Densest packings on the breathing pyrochlore lattice that avoid given separations

The infinite breathing pyrochlore lattice has sites (0,0,0), (2,2,0), (2,0,2), (0,2,2), repeated with periods (5,5,0), (5,0,5) and (0,5,5), with metric R² = x² + y² + z². Each site has an occupation n = 0 or 1. Pairs fall into symmetry classes, and no two particles may form a pair of an excluded class.

class | R² | example | pairs per site
2 | 18 | (−3,−3,0) to (0,0,0) | 3/2
4 | 50 | (0,0,0) to (−5,5,0) | 3
4′ | 50 | (0,0,0) to (5,5,0) | 3
6 | 68 | (0,0,0) to (−8,2,0) | 3
7 | 78 | (0,0,0) to (7,5,2) | 6

Bound the greatest density θ of this hard-core gas, over all configurations, when the excluded classes are {2, 4}, {2, 4, 4′}, {2, 4, 4′, 6} or {2, 4, 4′, 6, 7}.

An inequality that holds in every state of a small cluster can be averaged over all the cluster's symmetry images. That makes it a linear constraint on θ = ⟨n⟩ in any configuration, periodic or not. Below, a, b, c, … are the values on a cluster's sites, in order, and brackets give the classes of their pairs.

Excluding {2, 4}.
On the pair a (−3,−3,0), b (0,0,0) [excluded], ⟨(1−a)(1−b)⟩ = 1 − 2θ ≥ 0. Hence θ ≤ 1/2.
On the equilateral triangle a (−3,0,−3), b (−3,−3,0), c (0,0,0) [all pairs excluded], only one particle fits, so 1 − 3θ ≥ 0. Hence θ ≤ 1/3.
On the regular tetrahedron a (0,−3,−3), b (−3,0,−3), c (−3,−3,0), d (0,0,0) [all pairs excluded], only one particle fits, so 1 − 4θ ≥ 0. Hence θ ≤ 1/4.
With particles only at (5,2,−3), (0,0,0), (2,0,2), (−3,2,5), with periods (10,0,0), (0,10,0), (0,0,10) (16-site cell, space group P-42₁m), θ = 1/4 is attained.

Excluding {2, 4, 4′}. The bound θ ≤ 1/4 still holds.
With the same packing, θ = 1/4 is attained.

Excluding {2, 4, 4′, 6}. The bound θ ≤ 1/4 still holds.
With particles only at (5,2,−3), (0,0,0), (−3,5,2), (2,−3,5), with periods (10,0,0), (0,10,0), (0,0,10) (16-site cell, space group P2₁3), θ = 1/4 is attained.

Excluding {2, 4, 4′, 6, 7}.
On a cluster of 19 sites, optimized weights (not listed), checked on all 414 allowed states, give 61 − 318θ ≥ 0. Hence θ ≤ 61/318.
With particles only at (0,0,0), (2,2,0), (2,0,2), (0,2,2), with periods (10,5,−5), (10,−5,5), (5,10,5) (24-site cell, space group Cm), θ = 1/6, which is 4/159 short.

excluded classes | sites in the largest cluster that the bound uses | upper bound | packing's density | gap relative to that density
{2, 4} | 4 | 1/4 | 1/4 | 0
{2, 4, 4′} | 4 | 1/4 | 1/4 | 0
{2, 4, 4′, 6} | 4 | 1/4 | 1/4 | 0
{2, 4, 4′, 6, 7} | 19 | 61/318 | 1/6 | 15%